A sum of squares for the cluster model in a field on a graph of seven sites and 13 bonds

Each site has a spin ½ with Pauli matrices X, Y, Z, and a string is a product of these. Enclose the lowest eigenvalue E₀ of
  (a) H = −3X₁Z₂Z₃Z₄ − 2Z₁X₂Z₃Z₄Z₅ − 2Z₁Z₂X₃Z₅Z₆ − 2Z₁Z₂X₄Z₆Z₇ − 2Z₂Z₃X₅Z₆Z₇ − 2Z₃Z₄Z₅X₆Z₇ − 3Z₄Z₅Z₆X₇ − X₁ − 3X₂ − 3X₃ − X₄ − 3X₅ − 3X₆ − X₇
  (b) H = −3X₁Z₂Z₃Z₄ − 4Z₁X₂Z₃Z₄Z₅ − 3Z₁Z₂X₃Z₅Z₆ − 3Z₁Z₂X₄Z₆Z₇ − 3Z₂Z₃X₅Z₆Z₇ − 4Z₃Z₄Z₅X₆Z₇ − 3Z₄Z₅Z₆X₇ − 3Y₁ − Y₂ − Y₃ − Y₄ − Y₅ − Y₆ − 3Y₇

Bounds are rounded outwards (lower ones down, upper ones up). Unless stated otherwise, percentages come from the rounded numbers as printed.

(a) Giving each term its own lowest eigenvalue, E₀ ≥ −31. The aim is to write the energy as a constant plus squares A†A, whose means cannot be negative. H is unchanged by the site permutation (1 7)(2 6)(3 5). Average the ground state over the group that this generates, and write ≃ between operators that then have equal means. Then H ≃ −6X₁Z₂Z₃Z₄ − 4Z₁X₂Z₃Z₄Z₅ − 4Z₁Z₂X₃Z₅Z₆ − 2Z₁Z₂X₄Z₆Z₇ − 2X₁ − 6X₂ − 6X₃ − X₄. In A†A, two strings with real coefficients leave a cross term only if they commute, and a relative factor i reverses that. Take
  A₁ = 3X₁Z₂Z₃Z₄ − 2Z₁Z₂X₃Z₅Z₆ − 2iX₁Z₂Z₃Y₄
    A₁†A₁ = 17 − 12Y₁Y₃Z₄Z₅Z₆ − 12X₄
  A₂ = 12 − 3Z₂Z₃X₅Z₆Z₇ − 6Z₄Z₅Z₆X₇ − 9X₆ − 4iZ₁Z₂X₃Z₅Y₆ + 4iZ₃Z₄Y₅X₆Z₇
    A₂†A₂ = 302 − 72Z₂Z₃X₅Z₆Z₇ − 144Z₄Z₅Z₆X₇ − 216X₆ + 36Z₂Z₃Z₄Y₅Y₇ + 24Z₁Y₃Y₅X₆Z₇ + 48Z₁Z₂X₃Z₄X₆X₇ − 48Z₃X₅Y₆Y₇ − 72Z₁Z₂X₃Z₅Z₆ ≃ 302 − 144Z₁Z₂X₃Z₅Z₆ − 144X₁Z₂Z₃Z₄ − 216X₂ + 36Y₁Y₃Z₄Z₅Z₆ + 24Z₁X₂Y₃Y₅Z₇ + 48Z₁Z₂X₃Z₄X₆X₇ − 48Y₁Y₂X₃Z₅
  A₃ = 3 − X₁Z₂Z₃Z₄ − 3X₃ − 2iZ₁X₂Y₃Z₄Z₅
    A₃†A₃ = 23 − 6X₁Z₂Z₃Z₄ − 18X₃ + 4Y₁Y₂X₃Z₅ − 12Z₁X₂Z₃Z₄Z₅
  A₄ = 4Z₂Z₃X₅Z₆Z₇ − 2iX₁Y₂Z₃Z₄ − iZ₁Z₂X₃Z₅Y₆ − 3iZ₂Z₃X₅Z₆Y₇ − 3Z₁Z₃X₄X₅
    A₄†A₄ = 39 − 16X₁X₂Z₄X₅Z₆Z₇ − 8Z₁Y₃Y₅X₆Z₇ − 24X₇ − 24Z₁Z₂X₄Z₆Z₇ ≃ 39 − 16Z₁Z₂X₃Z₄X₆X₇ − 8Z₁X₂Y₃Y₅Z₇ − 24X₁ − 24Z₁Z₂X₄Z₆Z₇
Let W = 3A₁†A₁ + A₂†A₂ + 12A₃†A₃ + 3A₄†A₄, and compare it with the energy term by term:
operator | coefficient in W | in 36H
X₁Z₂Z₃Z₄ | −144 + 12·(−6) = −216 | −216
Z₁X₂Z₃Z₄Z₅ | 12·(−12) = −144 | −144
Z₁Z₂X₃Z₅Z₆ | −144 | −144
Z₁Z₂X₄Z₆Z₇ | 3·(−24) = −72 | −72
X₁ | 3·(−24) = −72 | −72
X₂ | −216 | −216
X₃ | 12·(−18) = −216 | −216
X₄ | 3·(−12) = −36 | −36
Y₁Y₃Z₄Z₅Z₆ | 3·(−12) + 36 = 0 | 0
Z₁X₂Y₃Y₅Z₇ | 24 + 3·(−8) = 0 | 0
Z₁Z₂X₃Z₄X₆X₇ | 48 + 3·(−16) = 0 | 0
Y₁Y₂X₃Z₅ | −48 + 12·4 = 0 | 0
1 | 3·17 + 302 + 12·23 + 3·39 = 746 | 0
So 36H ≃ W − 746. As ⟨W⟩ ≥ 0, E₀ ≥ −373/18 ≥ −20.7223.

For an upper bound, start from the state with X₁Z₂Z₃Z₄ = Z₁X₂Z₃Z₄Z₅ = Z₁Z₂X₃Z₅Z₆ = Z₄Z₅Z₆X₇ = Z₃Z₄Z₅X₆Z₇ = Z₁Z₂X₄Z₆Z₇ = Z₂Z₃X₅Z₆Z₇ = 1. With c = cos θ and s = sin θ, U = exp(iθG/2) has U†PU = cP + i·sPG if P anticommutes with G. Apply U in turn for
  G = X₁Z₂Y₃Z₄, c₁ = 24/25, s₁ = −7/25
  G = Z₁Y₂X₃Z₅Z₆, c₂ = 24/25, s₂ = −7/25
  G = Z₄Z₅Y₆X₇, c₃ = 24/25, s₃ = −7/25
  G = Z₃Z₄Y₅X₆Z₇, c₄ = 24/25, s₄ = −7/25
Only products of the fixed strings have nonzero means in the starting state, so ⟨X₁Z₂Z₃Z₄⟩ = c₁c₂ = 576/625, ⟨Z₁X₂Z₃Z₄Z₅⟩ = ⟨Z₃Z₄Z₅X₆Z₇⟩ = c₁c₄ = 576/625, ⟨Z₁Z₂X₃Z₅Z₆⟩ = c₂c₃c₄ = 13824/15625, ⟨Z₁Z₂X₄Z₆Z₇⟩ = c₂c₃ = 576/625, ⟨Z₂Z₃X₅Z₆Z₇⟩ = c₁c₂c₃ = 13824/15625, ⟨Z₄Z₅Z₆X₇⟩ = c₃c₄ = 576/625, ⟨X₁⟩ = ⟨X₄⟩ = ⟨X₇⟩ = 0, ⟨X₂⟩ = −s₂ = 7/25, ⟨X₃⟩ = −s₁c₄ = 168/625, ⟨X₅⟩ = −c₁s₄ = 168/625, ⟨X₆⟩ = −s₃ = 7/25. This gives ⟨H⟩ = −3·(576/625) − 2·(576/625) − 2·(13824/15625) − 2·(576/625) − 2·(13824/15625) − 2·(576/625) − 3·(576/625) − 3·(7/25) − 3·(168/625) − 3·(168/625) − 3·(7/25) ≤ −17.8909.

Hence −20.7223 ≤ E₀ ≤ −17.8909, a gap of 16% of the trial energy's depth below the spectrum's mean (at 0). Numerically (uncertified) E₀ ≈ −18.4445, so the lower bound has 80% of the slack. Of the unrounded lower bound's slack in the ground state, in shares rounded to add up, the squares in turn hold 23%, 20%, 29%, 28%.

(b) Term by term, E₀ ≥ −34. Average as before. Then H ≃ −6X₁Z₂Z₃Z₄ − 8Z₁X₂Z₃Z₄Z₅ − 6Z₁Z₂X₃Z₅Z₆ − 3Z₁Z₂X₄Z₆Z₇ − 6Y₁ − 2Y₂ − 2Y₃ − Y₄. Take
  A₁ = 6 − 3Z₂Z₃X₅Z₆Z₇ − 2Y₅ − 2Y₁Y₂Z₅
    A₁² = 53 − 36Z₂Z₃X₅Z₆Z₇ − 24Y₅ − 24Y₁Y₂Z₅ − 12Y₁X₂Z₃Y₅Z₆Z₇ ≃ 53 − 36Z₁Z₂X₃Z₅Z₆ − 24Y₃ − 24Y₁Y₂Z₅ − 12Y₁X₂Z₃Y₅Z₆Z₇
  A₂ = 18 − 6X₁Z₂Z₃Z₄ − 7Z₁X₂Z₃Z₄Z₅ − Z₁Z₂X₃Z₅Z₆ − 3Z₁Z₂X₄Z₆Z₇ − 6Y₁ − 2Y₂ − Y₄
    A₂² = 460 − 216X₁Z₂Z₃Z₄ − 252Z₁X₂Z₃Z₄Z₅ − 36Z₁Z₂X₃Z₅Z₆ − 108Z₁Z₂X₄Z₆Z₇ − 216Y₁ − 72Y₂ − 36Y₄ + 84Y₁Y₂Z₅ + 12Y₁Y₃Z₄Z₅Z₆ + 36Y₁Z₃Y₄Z₆Z₇ + 14Y₂Y₃Z₄Z₆ + 42Y₂Z₃Y₄Z₅Z₆Z₇ + 6X₃X₄Z₅Z₇ + 2Z₁Z₂X₃Y₄Z₅Z₆ + 24Y₁Y₂ + 12Y₁Y₄ + 4Y₂Y₄ ≃ 460 − 216X₁Z₂Z₃Z₄ − 252Z₁X₂Z₃Z₄Z₅ − 36Z₁Z₂X₃Z₅Z₆ − 108Z₁Z₂X₄Z₆Z₇ − 216Y₁ − 72Y₂ − 36Y₄ + 84Y₁Y₂Z₅ + 12Y₁Y₃Z₄Z₅Z₆ + 36Z₁Z₂Y₄Z₅Y₇ + 14Y₂Y₃Z₄Z₆ + 42Z₁Z₂Z₃Y₄Z₅Y₆ + 6Z₁Z₃X₄X₅ + 2Z₁Z₂X₃Y₄Z₅Z₆ + 24Y₁Y₂ + 12Y₁Y₄ + 4Y₂Y₄
  A₃ = 6Y₆ − 2Y₇ − 5iZ₁Z₂X₃Z₅X₆
    A₃†A₃ = 65 − 24Y₆Y₇ − 60Z₁Z₂X₃Z₅Z₆ ≃ 65 − 24Y₁Y₂ − 60Z₁Z₂X₃Z₅Z₆
  A₄ = Z₂Z₃X₅Z₆Z₇ − 3Y₄ + Y₇ + 4iZ₁X₂Z₃X₄Z₅
    A₄†A₄ = 27 − 6Z₂Z₃Y₄X₅Z₆Z₇ − 6Y₄Y₇ − 24Z₁X₂Z₃Z₄Z₅ ≃ 27 − 6Z₁Z₂X₃Y₄Z₅Z₆ − 6Y₁Y₄ − 24Z₁X₂Z₃Z₄Z₅
Let W = 3A₁² + A₂² + A₃†A₃ + A₄†A₄:
operator | in W | in 36H
X₁Z₂Z₃Z₄ | −216 | −216
Z₁X₂Z₃Z₄Z₅ | −252 − 24 = −276 | −288
Z₁Z₂X₃Z₅Z₆ | 3·(−36) − 36 − 60 = −204 | −216
Z₁Z₂X₄Z₆Z₇ | −108 | −108
Y₁ | −216 | −216
Y₂ | −72 | −72
Y₃ | 3·(−24) = −72 | −72
Y₄ | −36 | −36
Y₁Y₂Z₅ | 3·(−24) + 84 = 12 | 0
Y₁X₂Z₃Y₅Z₆Z₇ | 3·(−12) = −36 | 0
Y₁Y₃Z₄Z₅Z₆ | 12 | 0
Z₁Z₂Y₄Z₅Y₇ | 36 | 0
Y₂Y₃Z₄Z₆ | 14 | 0
Z₁Z₂Z₃Y₄Z₅Y₆ | 42 | 0
Z₁Z₃X₄X₅ | 6 | 0
Z₁Z₂X₃Y₄Z₅Z₆ | 2 − 6 = −4 | 0
Y₁Y₂ | 24 − 24 = 0 | 0
Y₁Y₄ | 12 − 6 = 6 | 0
Y₂Y₄ | 4 | 0
1 | 3·53 + 460 + 65 + 27 = 711 | 0
So 36H ≃ W − 711 − 12Z₁X₂Z₃Z₄Z₅ − 12Z₁Z₂X₃Z₅Z₆ − 12Y₁Y₂Z₅ + 36Y₁X₂Z₃Y₅Z₆Z₇ − 12Y₁Y₃Z₄Z₅Z₆ − 36Z₁Z₂Y₄Z₅Y₇ − 14Y₂Y₃Z₄Z₆ − 42Z₁Z₂Z₃Y₄Z₅Y₆ − 6Z₁Z₃X₄X₅ + 4Z₁Z₂X₃Y₄Z₅Z₆ − 6Y₁Y₄ − 4Y₂Y₄. As ⟨W⟩ ≥ 0 and no string's mean exceeds 1 in size, E₀ ≥ (−711 − 12 − 12 − 12 − 36 − 12 − 36 − 14 − 42 − 6 − 4 − 6 − 4)/36 = −907/36 ≥ −25.1945.

For an upper bound, start from the state with X₁Z₂Z₃Z₄ = Z₁X₂Z₃Z₄Z₅ = Z₁Z₂X₃Z₅Z₆ = Z₄Z₅Z₆X₇ = Z₃Z₄Z₅X₆Z₇ = Z₁Z₂X₄Z₆Z₇ = Z₂Z₃X₅Z₆Z₇ = 1. Apply U in turn for
  G = Z₂Z₃X₅Z₆X₇, c₁ = 40/41, s₁ = 9/41
  G = X₁X₂Z₃Z₄Z₅, c₂ = 40/41, s₂ = 9/41
Then ⟨X₁Z₂Z₃Z₄⟩ = ⟨Z₁X₂Z₃Z₄Z₅⟩ = ⟨Z₁Z₂X₃Z₅Z₆⟩ = c₂ = 40/41, ⟨Z₁Z₂X₄Z₆Z₇⟩ = c₁c₂ = 1600/1681, ⟨Z₂Z₃X₅Z₆Z₇⟩ = ⟨Z₃Z₄Z₅X₆Z₇⟩ = ⟨Z₄Z₅Z₆X₇⟩ = c₁ = 40/41, ⟨Y₁⟩ = s₂ = 9/41, ⟨Y₂⟩ = ⟨Y₃⟩ = ⟨Y₄⟩ = ⟨Y₅⟩ = ⟨Y₆⟩ = 0, ⟨Y₇⟩ = s₁ = 9/41. This gives ⟨H⟩ = −3·(40/41) − 4·(40/41) − 3·(40/41) − 3·(1600/1681) − 3·(40/41) − 4·(40/41) − 3·(40/41) − 3·(9/41) − 3·(9/41) ≤ −23.6847.

Hence −25.1945 ≤ E₀ ≤ −23.6847, a gap of 6.4% of the trial energy's depth below the spectrum's mean (at 0). Numerically E₀ ≈ −23.8615, so the lower bound has 88% of the slack. The squares hold 28%, 14%, 11%, 7%, and the leftover terms 40%.